A Delsarte–Yudin test of the axes through an eigenspace embedding of the affine polar graph VO⁻(6, 2) as a ground state of 1/r³ on ℝP³⁵

N = 64 undirected axes in ℝ³⁶ act as classical particles. Two at an angle θ have the distance r = sin θ. The energy E sums 1/r³ over all 2016 pairs, and E₀ is its minimum. The candidate is the axes through the vertices of the affine polar graph VO⁻(6, 2), which is distance-regular with intersection array {27, 16; 1, 12}, projected on the eigenspace 3 of its adjacency matrix and normalized.

Bounds are rounded outwards (lower ones down, upper ones up).

A vertex has 27, 36 others at graph distances 1, 2. The eigenvalue equation for the inner products t_i at distance i reads 27t₁ = 3, 1 + 10t₁ + 16t₂ = 3t₁, so they are 1/9, −1/9. Their squares sum to 16/9 over all vertices, which confirms the dimension 64/(16/9) = 36. For axes these inner products are squared.

With t = cos²θ, a pair has f(t) = 1/(1 − t)^(3/2). The zonal polynomials of ℝP³⁵ are P₁ = (36t − 1)/35, P₂ = (1520t² − 228t + 3)/1295, P₃ = (4928t³ − 1680t² + 120t − 1)/3367, … Decimals are calculated from unrounded values, and then rounded.
t | partners n | f | P₁ | P₂ | P₃
1/81 | 63 | 1.018808472 | −1/63 | 547/1699299 | 3371/48361131
So E/N = ½ Σ n f = 32.0924669. The candidate's structure factors S_k = 1 + Σ n P_k are S₁ = 0, S₂ = 27520/26973, S₃ = 771008/767637, so it's a 1-design. Any configuration's S_k are sums of squares, and for h = Σ c_k P_k,
2E/N = 64c₀ − h(1) + Σ n (f − h) + Σ_(k≥1) c_k S_k.
A bound needs h ≤ f and c₁, c₂, … ≥ 0.

Equality needs h to touch f at the candidate's value of t, tangentially. That takes degree 1, which the design's strength covers. At t = 1/81, f = 1.018808472 and f′ = 1.547315367, so the tangent is h = 1.042686796 + 1.504334385 P₁. The slack f − h = (t − 1/81)² f⁽²⁾(ξ)/2 is nonnegative, like every derivative of f.

Hence E₀/N ≥ (64c₀ − h(1))/2 ≈ (64 × 1.042686796 − 2.547021181)/2. Both slack sums vanish exactly on the candidate, so it is a ground state, and 32.092466 ≤ E₀/N ≤ 32.092467. Newton's products have no negative coefficient on P₁, P₂, …, so the proof works for every f with nonnegative derivatives: the candidate is universally optimal in Cohn and Kumar's sense.